Raising a lower bound a few operators at a time: one N–S σ bond and one S–O σ bond of the molecule H₃NOS (SMILES NSO) with its H4–N–S–O dihedral at 180°

The molecule H₃NOS (SMILES NSO), turned about its N–S bond so that the dihedral H4–N–S–O is 180° (from 120°). Bond lengths in Å: N–S 1.68; S–O 1.65. We keep 4 electrons in 4 localized RHF/6-31G* orbitals, and freeze the other 30. Filled in the mean field: 1 = σ(S–O), 2 = σ(N–S). Empty: 3 = σ*(S–O), 4 = σ*(N–S).

Let a_p and b_p remove an up and a down electron from orbital p, and E_pq = a_p†a_q + b_p†b_q. Then H = Σ h_pq E_pq + ½ Σ (pq|rs) (E_pq E_rs − δ_qr E_ps) is defined by these rounded integrals, with h_pq = h_qp and (pq|rs) = (qp|rs) = (rs|pq). Any others are set to zero. That can drop small repulsion integrals, apart from their mean field, which we add to h. With that and the rounding, this H is only a model of the active space. Energies are in millihartree.
h11 = −2317, h22 = −2185, h33 = −1388, h44 = −1323, h12 = −78, h13 = 16, h14 = 28, h23 = −39, h24 = 28, h34 = 68
(11|11) = 765, (11|22) = 325, (11|33) = 565, (11|44) = 356, (22|22) = 706, (22|33) = 355, (22|44) = 567, (33|33) = 503, (33|44) = 375, (44|44) = 518
(12|12) = 6, (13|13) = 142, (14|14) = 14, (23|23) = 11, (24|24) = 138, (34|34) = 25
(11|12) = 8, (11|13) = −119, (11|14) = 21, (11|23) = 19, (11|24) = −58, (11|34) = −51, (22|12) = 2, (22|13) = 55, (22|14) = −29, (22|23) = 7, (22|24) = 82, (33|12) = 3, (33|13) = −41, (33|14) = 11, (33|23) = 3, (33|24) = −59, (33|34) = −19, (44|12) = 3, (44|13) = 47, (44|14) = −21, (44|23) = 6, (44|24) = 47
(12|13) = 6, (12|14) = −6, (12|23) = 6, (12|24) = −9, (12|34) = −9, (13|14) = −28, (13|23) = −5, (13|24) = −16, (13|34) = 19, (14|23) = −7, (14|34) = 6, (23|24) = 4, (23|34) = −14, (24|34) = 6

E₀ is the lowest energy of this finite-basis H for N↑ = 2 up and N↓ = 2 down electrons. Write u_p = a_p†a_p and d_p = b_p†b_p for the occupations. ⟨H⟩ is linear in the moments, the expectation values of normal-ordered products, which make up the reduced density matrices (RDMs). As H is real, we can take the state to be real, so that a product and its adjoint have the same moment. We also average every state over exchanging up and down, so that ⟨d1⟩ = ⟨u1⟩ and so on. Minimizing ⟨H⟩ over all values of the moments that meet a chosen set of necessary conditions is a semidefinite program, and gives a lower bound (the variational 2-RDM method, or bootstrap).

The N-representability conditions that we impose are:
- Sum rules: ⟨(N↑ − 2)X⟩ = ⟨(N↓ − 2)X⟩ = 0, where X is 1, a_p†a_q or b_p†b_q.
- Box bounds: a product of occupations has a moment between 0 and 1, and any other moment is within ±0.5.
- ⟨A†A⟩ ≥ 0 for each single operator A that is a product of one or two creators or annihilators.
- The square O†O has ⟨O†O⟩ ≥ 0 for every real combination O of the operators in a chosen basis, so that their moment matrix ⟨A†B⟩ is positive semidefinite. It has a block for each way of changing N↑ and N↓, up to exchanging them: a†a (with b†b and 1), a†b, aa, ba, a†a†, a†b†, a and a†. Complete blocks give the P (pair), Q (hole pair) and G (particle–hole) conditions.

This H is small enough to diagonalize, so we do that first. To make a trial state, we take the main kets of the exact lowest state, and optimize and round their amplitudes. This trial state, which we don't normalize, gives an upper bound. In its kets, pq creates the singlet pair a_p†b_q† + a_q†b_p†, and pp creates a_p†b_p†.
ψ = 500|11 22⟩ − 42|11 44⟩ − 42|22 33⟩ + 8|22 34⟩ + 4|33 44⟩ − 3|12 33⟩ − 3|12 34⟩ + 3|13 22⟩ − 3|22 44⟩ − 2|11 33⟩ − 2|11 34⟩ − 2|12 44⟩ + |13 24⟩
Its energy is U ≈ −6269.958, and its correlation energy, counted from its first ket, is 25. The orbitals hold 1.98, 1.99, 0.02 and 0.01 electrons. By the gap we mean U minus the lower bound, and by a gain or loss a rise or fall of the lower bound. We also solve with complete blocks beforehand, and use that bound and E₀ to judge our progress and decide when to stop.

We start with an empty basis. The bound is then −9177.

At each step we look for single operators or small groups that would rule out the current minimizer, and shortlist them, mainly by cheap estimates that use ψ. We try each candidate by solving again, and keep the one that raises the bound most per operator. Those that we show or work through are picked afterwards: the winner, and a sample that favours large gains and violations. Choices are made before rounding, and ties or very near ties are broken arbitrarily. Gains, losses and computed bounds follow from the rounded gaps, so a very small gain or loss shows as zero. Moments, matrix entries, weights and other diagnostics are each rounded from unrounded values, so they can disagree in the last digits, or show as zero when small. Numbers are computed in floating point unless they are called proved. Proved bounds are rounded outwards, and the windows between them come from the printed numbers, as do percentages. By the minimizer we mean the optimal moments, taken near their analytic centre if they aren't unique.

In tables, O combines the new operators, and perhaps some already in the basis, so that its square has a negative average at the minimizer.

Steps 1 to 14, showing only what we keep:
step | gap | add | O | ⟨O†O⟩ | in ψ | gain
1 | 2907 | a1†b1†, a1†b3† | a1†b1† − a1†b3† | −1.0 | 0.01 | 318
2 | 2589 | a1†b4† | a1†b3† − a1†b4† | −2.0 | 0.01 | 184
3 | 2405 | a1†b2† | a1†b1† + a1†b2† | −2.0 | 0.01 | 222
4 | 2183 | a3†b1† | a1†b2† + a3†b1† | −1.0 | <0.01 | 210
5 | 1973 | a3†b3† | a1†b1† − a1†b2† + 0.7 a3†b3† | −0.91 | 0.37 | 173
6 | 1800 | a2†b3, a4†b3 | a2†b3 + a4†b3 | −1.0 | 0.01 | 268
7 | 1532 | a3†b4† | a1†b2† − a1†b3† − 0.7 a3†b4† | −0.91 | 0.47 | 128
8 | 1404 | a3†b2† | a1†b2† + a3†b2† | −2.0 | 0.01 | 242
9 | 1162 | a1†b3 | a1†b3 + a2†b3 | −1.0 | 0.01 | 194
10 | 968 | a2†b4†, a4†b2† | a1†b2† − a2†b4† − a4†b2† | −3.0 | <0.01 | 265
11 | 703 | a2†b2† | a2†b2† + a3†b2† | −2.0 | 0.01 | 136
12 | 567 | a4†b4† | a1†b3† + a3†b2† + 0.7 a4†b4† | −0.91 | 0.49 | 164
13 | 403 | a2†b3† | a1†b2† + a2†b3† | −1.0 | 0.01 | 67
14 | 336 | a3†b3 | a3†b3 + a4†b3 | −1.0 | 0.01 | 43

The dual solution is a certificate: it writes ⟨H⟩ as the bound plus nonnegative terms, such as weighted squares. A term's slack is its value in ψ, so the slacks add up to the gap and show where the bound, or ψ, falls short. In a tight certificate, an operator's square can therefore have a large weight only if the operator nearly annihilates ψ. A certificate's split into squares isn't unique, so squares that we quote in different places can come from different splits.

Step 15. The gap is 293.2. We try 22 candidates, and show 11.
Terms with most slack, taking at most one from each block: 50(0.5 + ⟨a3†b4†b3a4⟩) has 25; 48(0.5 + ⟨u3a1†a4⟩) has 24.
(a) The minimizer has ⟨a1†b2†b1a2⟩ = −0.5 (0.00 in ψ; coefficient 12 in ⟨H⟩, counting every term with this moment), ⟨u1⟩ = 0.98, ⟨u2⟩ = 0.99 and ⟨u1d2⟩ = 0.97. For O = a1†b2† + a2†b1†,
⟨O†O⟩ = 2[1 − ⟨u1⟩ − ⟨u2⟩ + ⟨u1d2⟩] + 2⟨a1†b2†b1a2⟩ = 0.00 − 1.00 = −1.00, against less than 0.01 in ψ.
Adding a2†b1† would constrain ⟨a1†b2†b3a4⟩, ⟨a1†b2†b1a4⟩ and ⟨a1†b2†b1a2⟩, whose box-bound terms have slack 14 + 12 + 6 = 32. It gains 31.8.
(b) The minimizer has ⟨a1†b2†b1a4⟩ = 0.5 (0.00 in ψ; coefficient −24 in ⟨H⟩), ⟨u4⟩ = 0.01 and ⟨u1d4⟩ = 0.01. For O = a1†b2† − a4†b1†,
⟨O†O⟩ = [1 − ⟨u1⟩ − ⟨u2⟩ + ⟨u1d2⟩] + [1 − ⟨u1⟩ − ⟨u4⟩ + ⟨u1d4⟩] − 2⟨a1†b2†b1a4⟩ = 0.00 + 0.02 − 1.00 = −0.98, against 0.01 in ψ.
Adding a4†b1† would constrain ⟨a1†b4†b1a4⟩, ⟨a1†b2†b1a4⟩ and ⟨a1†b4†b3a4⟩, whose box-bound terms have slack 14 + 12 + 12 = 38. It gains 37.7.
Gains from other candidates: a1†a4, a3†a4 and b3†b4 → 52.8; a3†a4, b1†b4 and b3†b4 → 52.8; a3†a4 and b3†b4 → 24.8; a4†a3 and b4†b3 → 24.3; a1†b4 → 1.8; a3†b4 → 25.2; a4†b4 → 37.6; b4a3 and b3a4 → 24.4; a2†b1†, a4†b1† and a4†b3† → 60.2.
We keep a4†b1†, which puts a pair into σ(S–O) and σ*(N–S). Since a4†b1† puts an electron into the nearly full σ(S–O), it nearly annihilates ψ, and its square averages to only 0.0073 there. The new certificate has a4†b1† in the square of a4†b1† − 0.49 a3†b1† + 0.47 a4†b2† + 0.1 a1†b4† + …, with weight 134, and its cross terms with a4†b1† supply all of the coefficient 28 of ⟨a1†b4†b1a4⟩ in ⟨H⟩.

Step 16. The gap is 255.5. We try 22 candidates, and show 9.
Slack in each block or other part of the certificate, leaving out any that rounds to zero: box bounds 229, single operators 2, a†b 3, a†b† 22.
(a) The minimizer has ⟨a3†b3†b4a4⟩ = −0.5 (0.00 in ψ; coefficient 50 in ⟨H⟩), ⟨u3⟩ = 0.02, ⟨u4⟩ = 0.01 and ⟨u3d4⟩ = 0.01. For O = a3†b4 − a4†b3,
⟨O†O⟩ = [⟨u4⟩ − ⟨u3d4⟩] + [⟨u3⟩ − ⟨u3d4⟩] + 2⟨a3†b3†b4a4⟩ = 0.00 + 0.01 − 1.00 = −0.99, against 0.02 in ψ.
Adding a3†b4 would constrain ⟨a3†b3†b4a4⟩, whose box-bound term has slack 19. It gains 24.4.
(b) The minimizer has ⟨a1†b2†b3a4⟩ = 0.5 (0.01 in ψ; coefficient −28 in ⟨H⟩), ⟨u1⟩ = 0.98, ⟨u2⟩ = 0.99 and ⟨u1d2⟩ = 0.97. For O = a1†b2† − 0.4 a4†b3†,
⟨O†O⟩ = [1 − ⟨u1⟩ − ⟨u2⟩ + ⟨u1d2⟩] + 0.16[1 − ⟨u3⟩ − ⟨u4⟩ + ⟨u3d4⟩] − 0.8⟨a1†b2†b3a4⟩ = 0.00 + 0.16 − 0.40 = −0.24, against 0.15 in ψ.
Adding a4†b3† would constrain ⟨a3†b4†b3a4⟩ and ⟨a1†b2†b3a4⟩, whose box-bound terms have slack 25 + 14 = 39. It gains 16.5.
(c) The minimizer has ⟨u3a2†a4⟩ = −0.5 (0.00 in ψ; coefficient −180 in ⟨H⟩), ⟨a1†a4†a3a2⟩ = −0.5 (0.00 in ψ; coefficient 28 in ⟨H⟩), ⟨u4a1†a3⟩ = 0.5 (0.00 in ψ; coefficient 164 in ⟨H⟩), ⟨u1u4⟩ = 0, ⟨u2u3⟩ = 0.01, ⟨u2u4⟩ = 0, ⟨u3u4⟩ = 0.01, ⟨u4a1†a2⟩ = 0.5, ⟨u2a3†a4⟩ = −0.5 and ⟨u4a2†a3⟩ = 0.5. For O = a3a2 − a4a3 + 0.6 a4a1 + 0.6 a4a2,
⟨O†O⟩ = ⟨u2u3⟩ + ⟨u3u4⟩ + 0.36⟨u1u4⟩ + 0.36⟨u2u4⟩ + 2⟨u3a2†a4⟩ + 1.2⟨a1†a4†a3a2⟩ + 1.2⟨u2a3†a4⟩ − 1.2⟨u4a1†a3⟩ − 1.2⟨u4a2†a3⟩ + 0.72⟨u4a1†a2⟩ = 0.02 (diagonal) − 3.04 (cross terms) = −3.02, against 0.01 in ψ.
Adding a4a1, a3a2, a4a2 and a4a3 would constrain ⟨u2a3†a4⟩, ⟨u4a1†a3⟩, ⟨u4a2†a3⟩, ⟨a1†a4†a3a2⟩ and 2 more, whose box-bound terms have slack 21 + 16 + 15 + 14 + 17 = 83. They gain 106.9.
Gains from other candidates: a1†b4 → 1.7; a4†b4 → 26.2; a3a1 and a4a3 → 23.8; a3a2, a4a2 and a4a3 → 66.9; b4a3 and b3a4 → 24.4; a2†b1† → 20.0.
We keep a4a1, a3a2, a4a2 and a4a3. Since a3a2 takes an electron from the nearly empty σ*(S–O), it nearly annihilates ψ, and its square averages to only 0.0073 there. The new certificate has a3a2 in the square of a4a2 + 0.37 a4a1 − 0.37 a4a3 + 0.36 a3a2, with weight 106, and its cross terms with a3a2 supply all of the coefficient 28 of ⟨a1†a4†a3a2⟩ in ⟨H⟩.

Step 17. The gap is 148.6. We try 24 candidates.
Terms with most slack: the square of a1†b3† − 0.79 a1†b2† + 0.75 a2†b2† − 0.63 a2†b3† + … with weight 56 has 30; 50(0.5 + ⟨a3†b4†b3a4⟩) has 25; 48(0.5 + ⟨u3a1†a4⟩) has 24.
The off-diagonal moments that lower the minimizer's energy most, relative to ψ, are ⟨d1a3†a4⟩ = 0.42 (0.00 in ψ; coefficient −204 in ⟨H⟩), ⟨u1a3†a4⟩ = 0.41 (0.00 in ψ; coefficient −92 in ⟨H⟩) and ⟨u2a1†a4⟩ = 0.44 (0.00 in ψ; coefficient −80 in ⟨H⟩).
As a check, we then solve for each operator not yet in block a†b, with these gains: a1†b1 → 1.0; a1†b2 → 0.4; a1†b4 → 0.5; a2†b1 → 0.6; a2†b2 → 1.5; a2†b4 → 4.3; a3†b1 → 3.6; a3†b2 → 1.5; a3†b4 → 34.7; a4†b1 → 1.2; a4†b2 → 15.2; a4†b4 → 36.8.
And for each not yet in block aa: a2a1 → 34.4; a3a1 → 38.3.
And for each not yet in block a†b†: a2†b1† → 19.9; a4†b3† → 19.4.
The best of these is also the best of our candidates. We keep a3a1, which takes a pair from σ(S–O) and σ*(S–O).

Step 18. The gap is 110.3. We try 23 candidates, and show 10.
Slack by part: box bounds 83, single operators 2, a†b 3, a†b† 22.
Terms with most slack: 50(0.5 + ⟨a3†b4†b3a4⟩) has 25; 40(0.5 + ⟨a3†b3†b4a4⟩) has 20.
(a) The minimizer has ⟨a3†b4†b3a4⟩ = −0.5 (0.00 in ψ; coefficient 50 in ⟨H⟩), ⟨u3⟩ = 0.02, ⟨u4⟩ = 0.01, ⟨u3d3⟩ = 0.01 and ⟨u4d4⟩ = 0.01. For O = a3†b3 − a4†b4,
⟨O†O⟩ = [⟨u3⟩ − ⟨u3d3⟩] + [⟨u4⟩ − ⟨u4d4⟩] + 2⟨a3†b4†b3a4⟩ = 0.01 + 0.00 − 1.00 = −0.99, against less than 0.01 in ψ.
Adding a4†b4 would constrain ⟨a3†b4†b3a4⟩, whose box-bound term has slack 25. It gains 26.6.
(b) The minimizer has ⟨a1†b2†b1a2⟩ = −0.5 (0.00 in ψ; coefficient 12 in ⟨H⟩), ⟨u1⟩ = 0.98, ⟨u2⟩ = 0.99 and ⟨u1d2⟩ = 0.97. For O = a1†b2† + a2†b1†,
⟨O†O⟩ = 2[1 − ⟨u1⟩ − ⟨u2⟩ + ⟨u1d2⟩] + 2⟨a1†b2†b1a2⟩ = 0.00 − 1.00 = −1.00, against less than 0.01 in ψ.
Adding a2†b1† would constrain ⟨a1†b2†b3a4⟩ and ⟨a1†b2†b1a2⟩, whose box-bound terms have slack 14 + 6 = 20. It gains 20.0.
Gains from other candidates: a3†a4, a4†a3 and b3†b4 → 45.0; a3†a4 and b3†b4 → 24.9; a3†a4, b3†b4 and b4†b3 → 45.0; a4†a3 and b4†b3 → 24.3; a3†b4 → 24.9; a2a1 → 15.1; b4a3 and b3a4 → 24.5; a4†b3† → 15.8.
We keep a4†b4, which flips the spin in σ*(N–S). The new certificate has a4†b4 in the square of a4†b3 − 0.89 a4†b4 + 0.7 a3†b3 + 0.4 a2†b3 + …, with weight 40, and its cross terms with a4†b4 supply all of the coefficient 50 of ⟨a3†b4†b3a4⟩ in ⟨H⟩.

Step 19. The gap is 83.7. We try 23 candidates, and show 9.
(a) The minimizer has ⟨a3†b3†b4a4⟩ = −0.5 (0.00 in ψ; coefficient 50 in ⟨H⟩), ⟨u3⟩ = 0.02, ⟨u4⟩ = 0.01 and ⟨u3d4⟩ = 0.01. For O = a3†b4 − a4†b3,
⟨O†O⟩ = [⟨u4⟩ − ⟨u3d4⟩] + [⟨u3⟩ − ⟨u3d4⟩] + 2⟨a3†b3†b4a4⟩ = 0.00 + 0.01 − 1.00 = −0.99, against 0.02 in ψ.
Adding a3†b4 would constrain ⟨a3†b3†b4a4⟩, whose box-bound term has slack 20. It gains 26.3.
(b) The minimizer has ⟨a1†b2†b1a2⟩ = −0.5 (0.00 in ψ; coefficient 12 in ⟨H⟩), ⟨u1⟩ = 0.98, ⟨u2⟩ = 0.99 and ⟨u1d2⟩ = 0.97. For O = a1†b2† + a2†b1†,
⟨O†O⟩ = 2[1 − ⟨u1⟩ − ⟨u2⟩ + ⟨u1d2⟩] + 2⟨a1†b2†b1a2⟩ = 0.00 − 1.00 = −1.00, against less than 0.01 in ψ.
Adding a2†b1† would constrain ⟨a1†b2†b3a4⟩ and ⟨a1†b2†b1a2⟩, whose box-bound terms have slack 14 + 6 = 20. It gains 19.9.
(c) The minimizer has ⟨u3d3⟩ = 0.00 and ⟨u4d4⟩ = 0.01. For O = b3a3 + b4a4,
⟨O†O⟩ = ⟨u3d3⟩ + ⟨u4d4⟩ + 2⟨a3†b3†b4a4⟩ = 0.00 + 0.01 − 1.00 = −0.99, against 0.02 in ψ.
Adding b3a3 and b4a4 would constrain ⟨a3†b3†b4a4⟩, whose box-bound term has slack 20. They gain 20.6.
Gains from other candidates: a1†a4 and a3†a2 → 14.4; b1†b4 and b3†b2 → 14.4; a2†b4 → 5.3; a4†b2 → 15.1; a2a1 → 15.0; a4†b3† → 14.0.
We keep a3†b4, which moves an electron from σ*(N–S) to σ*(S–O) and flips its spin. The new certificate has a3†b4 in the square of a3†b4 − 0.35 a4†b4 + 0.13 a2†b3 − 0.1 a4†b3 + …, with weight 206, and its cross terms with a3†b4 supply 43 of the coefficient 50 of ⟨a3†b3†b4a4⟩ in ⟨H⟩.

Step 20. The gap is 57.4. We try 22 candidates, and show 10.
Slack by part: box bounds 38, a†b 5, a†b† 14.
Terms with most slack: 36(0.5 − ⟨a1†a2†a4a3⟩) has 18; 28(0.5 − ⟨a1†b2†b3a4⟩) has 14; the square of a1†b1† − 0.77 a1†b3† + 0.72 a2†b3† + 0.59 a1†b2† + … with weight 242 has 8.
(a) The minimizer has ⟨a1†b2†b1a2⟩ = −0.5 (0.00 in ψ; coefficient 12 in ⟨H⟩), ⟨u1⟩ = 0.98, ⟨u2⟩ = 0.98 and ⟨u1d2⟩ = 0.97. For O = a1†b2† + a2†b1†,
⟨O†O⟩ = 2[1 − ⟨u1⟩ − ⟨u2⟩ + ⟨u1d2⟩] + 2⟨a1†b2†b1a2⟩ = 0.02 − 1.00 = −0.98, against less than 0.01 in ψ.
Adding a2†b1† would constrain ⟨a1†b2†b3a4⟩ and ⟨a1†b2†b1a2⟩, whose box-bound terms have slack 14 + 6 = 20. It gains 19.3.
(b) The minimizer has ⟨a1†a2†a4a3⟩ = 0.5 (0.00 in ψ; coefficient −36 in ⟨H⟩), ⟨u1u2⟩ = 0.97 and ⟨u3u4⟩ = 0.01. For O = a4a3 − 0.4 a2a1,
⟨O†O⟩ = ⟨u3u4⟩ + 0.16⟨u1u2⟩ − 0.8⟨a1†a2†a4a3⟩ = 0.01 + 0.16 − 0.40 = −0.23, against 0.16 in ψ.
Adding a2a1 would constrain ⟨a1†a2†a4a3⟩, whose box-bound term has slack 18. It gains 15.5.
(c) The minimizer has ⟨a1†b2†b3a4⟩ = 0.5 (0.01 in ψ; coefficient −28 in ⟨H⟩), ⟨u3⟩ = 0.02, ⟨u1d3⟩ = 0.01 and ⟨u2d4⟩ = 0. For O = a1†b3 + 0.4 a4†b2,
⟨O†O⟩ = [⟨u3⟩ − ⟨u1d3⟩] + 0.16[⟨u2⟩ − ⟨u2d4⟩] − 0.8⟨a1†b2†b3a4⟩ = 0.01 + 0.16 − 0.40 = −0.23, against 0.16 in ψ.
Adding a4†b2 would constrain ⟨a1†b2†b3a4⟩, whose box-bound term has slack 14. It gains 15.6.
Gains from other candidates: a1†a2 and b1†b2 → 5.9; a2†a1 and b2†b1 → 5.9; a2†a3, b2†b3 and b4†b1 → 26.9; a1†b1 and a2†b2 → 7.4; a2†b4 → 5.4; a2†b4 and a3†b1 → 20.7; a1†a2† and a3†a4† → 14.5.
We keep a2†b1†, which puts a pair into σ(S–O) and σ(N–S).

Step 21. The gap is 38.1. We try 23 candidates, and show 8.
Terms with most slack: 36(0.5 − ⟨a1†a2†a4a3⟩) has 18; the square of a1†b1† − 0.86 a1†b3† + 0.77 a2†b3† + 0.74 a1†b2† + … with weight 192 has 8.
Off the diagonal, the energy is lowered most by ⟨a1†a2†a4a3⟩ = 0.5 (0.00 in ψ; coefficient −36 in ⟨H⟩), ⟨d1a1†a3⟩ = 0.04 (0.01 in ψ; coefficient −476 in ⟨H⟩), ⟨a1†b1†b3a3⟩ = −0.12 (−0.08 in ψ; coefficient 284 in ⟨H⟩) and ⟨a2†b2†b4a4⟩ = −0.12 (−0.08 in ψ; coefficient 276 in ⟨H⟩).
add | O | ⟨O†O⟩ | in ψ | gain
a1†a4, a3†a2 | a1†a4 + 0.4 a3†a2 | −0.24 | 0.16 | 14.1
a2†a3, a4†a1 | a2†a3 + 0.4 a4†a1 | −0.23 | 0.16 | 13.8
b1†b4, b3†b2 | b1†b4 + 0.4 b3†b2 | −0.24 | 0.16 | 14.1
a1†b1 | a1†b1 − 0.7 a4†b4 | −0.0067 | 0.00034 | 0.9
a2†b4 | a2†b4 + a3†b3 | −0.15 | 0.007 | 4.8
a2a1 | a4a3 − 0.4 a2a1 | −0.24 | 0.16 | 15.3
b3a2, b4a3, b4a4 | b3a2 − 0.9 b4a3 + 0.4 b4a4 | −0.16 | 0.009 | 3.4
a1†a2†, a3†a4† | a1†a2† − 0.4 a3†a4† | −0.24 | 0.16 | 14.2
We keep a2a1, which takes a pair from σ(S–O) and σ(N–S). The new certificate has a2a1 in the square of a4a3 − 0.35 a3a2 − 0.26 a4a1 − 0.13 a2a1 + …, with weight 137, and its cross terms with a2a1 supply all of the coefficient −36 of ⟨a1†a2†a4a3⟩ in ⟨H⟩.

If a square averages to −v at the minimizer, forcing it up to zero should raise the bound by about kv²/2, where k is its stiffness. A new operator often gains more than that, since it allows other squares too. One extra solve gives the stiffness of every square: 1/k = gᵀ(∇²Φ)⁻¹g, where g is the gradient of that average with respect to the independent moments, and Φ = −μ Σ log det is the interior-point solver's barrier, summed over the blocks and scalar inequalities, at the central path's point with μ = gap/200. These estimates can be a poor guide, so we leave them out at steps where box bounds account for much of the gap, and out of a step's table, or its set of worked examples, if that has an estimate far above the gap.

Step 22. The gap is 22.79. We try 22 candidates, and show 10.
Slack by part: box bounds 0.1, single operators 0.2, a†b 4.5, aa 3.4, a†b† 14.6.
Terms with most slack: the square of a1†b1† − 0.76 a1†b3† + 0.68 a2†b3† + 0.66 a1†b2† + … with weight 241 has 8; the square of a4a3 − 0.44 a4a1 − 0.44 a3a2 + 0.42 a3a1 + … with weight 118 has 2.5; the square of a4†b3 + 0.79 a2†b3 − 0.39 a3†b4 − 0.33 a1†b3 + … with weight 208 has 1.9.
(a) The minimizer has ⟨a2†b3†b4a3⟩ = 0.084 (0.00 in ψ; coefficient −56 in ⟨H⟩), ⟨u3⟩ = 0.02, ⟨u4⟩ = 0.01, ⟨u2d4⟩ = 0 and ⟨u3d3⟩ = 0.00. For O = a2†b4 + a3†b3,
⟨O†O⟩ = [⟨u4⟩ − ⟨u2d4⟩] + [⟨u3⟩ − ⟨u3d3⟩] − 2⟨a2†b3†b4a3⟩ = 0.010 + 0.020 − 0.168 = −0.138, against 0.007 in ψ.
Adding a2†b4 would give the enlarged matrix the lowest eigenvalue −0.086, whose eigenvector's square has stiffness 2000, which suggests a gain of 7.4. It gains 4.33.
(b) The minimizer has ⟨a2†b3†b4a4⟩ = −0.05 (0.00 in ψ; coefficient 24 in ⟨H⟩), ⟨u2d3⟩ = 0.01, ⟨u3d4⟩ = 0.01, ⟨u4d4⟩ = 0.01 and ⟨d4a3†a4⟩ = 0.00. For O = b3a2 − 0.8 b4a3 + 0.5 b4a4,
⟨O†O⟩ = ⟨u2d3⟩ + 0.64⟨u3d4⟩ + 0.25⟨u4d4⟩ − 1.6⟨a2†b3†b4a3⟩ + ⟨a2†b3†b4a4⟩ − 0.8⟨d4a3†a4⟩ = 0.010 + 0.006 + 0.003 − 0.134 − 0.050 + 0.000 = −0.165, against 0.009 in ψ.
Adding b3a2, b4a3 and b4a4 would give eigenvalue −0.084 and stiffness 1900, so we expect 6.7. They gain 3.27.
Gains from other candidates: a4†a3, b2†b3 and b2†b4 → 3.22; a1†b1 → 0.71; a1†b4 → 4.30; a3†b1 → 3.61; a4†b2 → 2.60; b3a2 and b4a3 → 2.23; b1a3, b2a3 and b3a4 → 3.47; a4†b3† → 0.90.
We keep a2†b4, which moves an electron from σ*(N–S) to σ(N–S) and flips its spin. The new certificate has a2†b4 in the square of a3†b3 + 0.97 a3†b4 − 0.91 a4†b4 + 0.45 a2†b4 + …, with weight 67, and its cross terms with a2†b4 supply 56 of the coefficient 188 of ⟨d4a2†a4⟩ in ⟨H⟩.

Step 23. The gap is 18.46. We try 22 candidates, and show 11.
(a) The minimizer has ⟨a1†b3†b4a3⟩ = −0.043 (0.00 in ψ; coefficient 76 in ⟨H⟩), ⟨u3⟩ = 0.017, ⟨u4⟩ = 0.013, ⟨u1d4⟩ = 0.003 and ⟨u3d3⟩ = 0.007. For O = a1†b4 − a3†b3,
⟨O†O⟩ = [⟨u4⟩ − ⟨u1d4⟩] + [⟨u3⟩ − ⟨u3d3⟩] + 2⟨a1†b3†b4a3⟩ = 0.010 + 0.010 − 0.086 = −0.066, against 0.0010 in ψ.
Adding a1†b4 would give eigenvalue −0.040 and stiffness 1800, so we expect 1.4. It gains 2.92.
(b) The minimizer has ⟨d3a1†a3⟩ = 0.010 (0.000 in ψ; coefficient −164 in ⟨H⟩), ⟨a1†b1†b3a3⟩ = −0.120 (−0.08 in ψ; coefficient 284 in ⟨H⟩), ⟨u1d3⟩ = 0.005 (0.000 in ψ), ⟨u1⟩ = 0.98 and ⟨a1†a3⟩ = 0.03. For O = a1†b3 + 0.6 a3†b3 − 0.1 a3†b1,
⟨O†O⟩ = [⟨u3⟩ − ⟨u1d3⟩] + 0.36[⟨u3⟩ − ⟨u3d3⟩] + 0.01[⟨u1⟩ − ⟨u1d3⟩] − 1.2⟨d3a1†a3⟩ + 0.2⟨a1†b1†b3a3⟩ − 0.12[⟨a1†a3⟩ − ⟨d3a1†a3⟩] = 0.0120 + 0.0036 + 0.0098 − 0.0120 − 0.0240 − 0.0024 = −0.0130, against 0.0006 in ψ.
Adding a3†b1 would give eigenvalue −0.014 and stiffness 28000, so we expect 2.7. It gains 2.87.
(c) The minimizer has ⟨d2a1†a3⟩ = 0.035 (0.005 in ψ; coefficient 220 in ⟨H⟩) and ⟨u3d4⟩ = 0.012 (0.000 in ψ). For A = a4†b3, B = a2†b3 and C = a2†b1,
⟨A†A⟩ = ⟨u3⟩ − ⟨u3d4⟩ = 0.0048
⟨A†B⟩ = −⟨d3a2†a4⟩ = −0.0057, ⟨B†B⟩ = ⟨u3⟩ − ⟨u2d3⟩ = 0.0072
⟨A†C⟩ = −⟨a1†b4†b2a3⟩ = −0.0027, ⟨B†C⟩ = ⟨a1†a3⟩ − ⟨d2a1†a3⟩ = −0.0018, ⟨C†C⟩ = ⟨u1⟩ − ⟨u1d2⟩ = 0.0076
So O = A + 0.8B + 0.5C has ⟨O†O⟩ = −0.0020, against 0.0092 in ψ.
Adding a2†b1 would give eigenvalue −0.0014 and stiffness 21000, so we expect 0.02. It gains 0.06.
Gains from other candidates: a1†a3, a1†a4 and b4†b3 → 0.79; a1†a3 and b4†b3 → 0.57; a4†a3, b1†b3 and b1†b4 → 0.79; a4†b2 → 1.61; b3a1 and b4a3 → 0.80; b3a1, b4a3 and b4a4 → 1.06; b1a3 and b3a4 → 0.80; a4†b3† → 1.07.
We keep a1†b4, which moves an electron from σ*(N–S) to σ(S–O) and flips its spin. The new certificate has a1†b4 in the square of a3†b4 − 0.55 a1†b4 − 0.29 a4†b4 + 0.28 a3†b3 + …, with weight 217, and its cross terms with a1†b4 supply 66 of the coefficient 76 of ⟨a1†b3†b4a3⟩ in ⟨H⟩.

Steps 24 to 31, showing only what we keep:
step | gap | add | O | ⟨O†O⟩ | in ψ | gain
24 | 15.54 | a4†b3† | a1†b2† + a2†b1† − 0.2 a3†b4† − 0.2 a4†b3† | −0.025 | 0.068 | 2.89
25 | 12.65 | a4†b2 | a2†b4 − 0.8 a4†b4 − 0.1 a4†b2 | −0.0079 | 0.00057 | 1.00
26 | 11.65 | a3†b1 | a1†b3 + 0.9 a3†b3 − 0.1 a3†b1 | −0.0067 | 0.00073 | 1.45
27 | 10.20 | a2†a4, a3†a1, b1†b3, b4†b2 | a2†a4 − b1†b3 − 0.2 a3†a1 + 0.2 b4†b2 | −0.072 | 0.026 | 2.69
28 | 7.51 | b3†b1 | a2†a4 − 0.1 b3†b1 + 0.1 b4†b2 | −0.0039 | 0.0087 | 1.31
29 | 6.20 | b1a1, b3a3 | b3a3 + 0.1 b1a1 | −0.0070 | 0.00034 | 1.45
30 | 4.75 | a4†b1 | a2†b3 + a2†b4 + 0.8 a1†b3 + 0.1 a4†b1 − 0.1 a4†b2 | −0.0025 | 0.0089 | 0.60
31 | 4.15 | a3†b2 | a1†b3 − 0.8 a2†b3 − 0.5 a4†b3 − 0.1 a3†b1 + 0.07 a3†b2 | −0.0037 | 0.0058 | 0.59

With 41 operators added, the bound is −6273.52 and the gap is 3.56. We stop here to keep the program small.

Gains from completing one block: a†a → 2.52; a†b → 0.42; ba → 1.70; a†a† → 0.00.
Completing every block, which gives all of P, Q and G, would leave a gap of 0.462. Adding the T1 and T2 conditions as well, ⟨O†O + OO†⟩ ≥ 0 for every cubic O, would leave 0.047.

To see which of the first 18 choices still matter, we take each out of the final basis in turn:
operators | gain when added | loss if removed now
a1†b1†, a1†b3† | 318 | 181.3
a1†b4† | 184 | 13.98
a1†b2† | 222 | 6.04
a3†b1† | 210 | 141.3
a3†b3† | 173 | 6.72
a2†b3, a4†b3 | 268 | 25.93
a3†b4† | 128 | 0.39
a3†b2† | 242 | 11.01
a1†b3 | 194 | 7.33
a2†b4†, a4†b2† | 265 | 195.4
a2†b2† | 136 | 42.9
a4†b4† | 164 | 3.11
a2†b3† | 67 | 11.01
a3†b3 | 43 | 30.0
a4†b1† | 37.7 | 13.98
a4a1, a3a2, a4a2, a4a3 | 106.9 | 118.9
a3a1 | 38.3 | 5.83
a4†b4 | 26.6 | 27.5

A cheaper search takes the candidate with the highest score per operator at each step, without trying the others. Let −v be the lowest eigenvalue that the candidate's block would have at the minimizer, and s the average in ψ of that eigenvector's square. From the same start, each score picks up to 13 operators, and stops sooner if it finds no candidate that fits. These are its picks, and the gap after each:
By the violation v: a1†b1, a1†b2 and a1†b3 → 2521; a1†b4 → 2183; a2†b1 → 2035; a2†b3 → 1963; a2†b2 → 1921; a2†b4 → 1715; a3†b3 → 1304; a4†b3 → 856; a4†b4 → 655; a3†b4 → 564; a3†b2 → 504.
By the relative violation v/(v + s): a3a1 and a4a3 → 2883; a4a2 → 2853; a3a2 → 2801; a4a1 → 2619; a2a1 → 2578; a2†a3 and b2†b3 → 2567; a1†a4 → 2553; b1†b4 → 2539; a2†a1 → 2515; b4†b3 → 2457; d4 → 2393.
By their product v²/(v + s): a1†b2†, a1†b3† and a1†b4† → 2589; a1†b1† → 2183; a3†b2† → 2099; a2†b2† → 2059; a4†b2† → 1875; a2†b4† → 1693; a3†b1† → 1363; a3†b4† → 1188; a4†b4† → 796; a3†b3† → 437; a2†b1† → 393.
The search above left 703 after 13 operators.

The sum-of-squares certificate for the conditions that we chose, rounded to rational numbers and verified in exact arithmetic, proves E₀ ≥ −6273.53. These are some of its main squares:
weight | operator | slack
873 | a2†a4 + 0.09 b4†b2 − 0.03 b3†b1 − 0.03 b1†b3 + … | 0.68
642 | a1†b1† − 0.26 a1†b3† − 0.26 a3†b1† + 0.08 a3†b3† + … | 0.12
603 | a1†b3 + 0.29 a3†b3 − 0.18 a1†b4 − 0.1 a4†b3 + … | 0.23
420 | a2†b4 − 0.48 a4†b4 − 0.09 a4†b2 + 0.09 a3†b4 + … | 0.16
349 | b3a3 + 0.09 b1a1 | 0.04
244 | a2†b2† + 0.56 a2†b4† + 0.56 a4†b2† + 0.08 a4†b4† + … | 0.24
To see why a2†a4 and b4†b2 go together, note that a2†a4|11 44⟩ = b4†b2|11 22⟩. These kets have amplitudes −42 and 500 in ψ, so they cancel in a2†a4 + 0.084 b4†b2. Its square averages to 0.00010 in ψ, against 0.0071 for a2†a4 alone.
Note that a1†b1†|22 33⟩ = a3†b3†|11 22⟩. These kets have amplitudes −42 and 500 in ψ, so they cancel in a1†b1† + 0.084 a3†b3†. Its square averages to 0.00054 in ψ, against 0.0076 for a1†b1† alone.
Note that a2†b4|11 44⟩ = −a4†b2|11 22⟩. These kets have amplitudes −42 and 500 in ψ, so they cancel in a2†b4 − 0.084 a4†b2. Its square averages to 0.000071 in ψ, against 0.0071 for a2†b4 alone.

With the trial state, we have proved −6273.53 ≤ E₀ ≤ −6269.95, a window of 3.58, or 14% of ψ's correlation energy. Our earlier diagonalization gave E₀ ≈ −6270.00, so the lower bound is off by 3.53 and the upper by 0.05.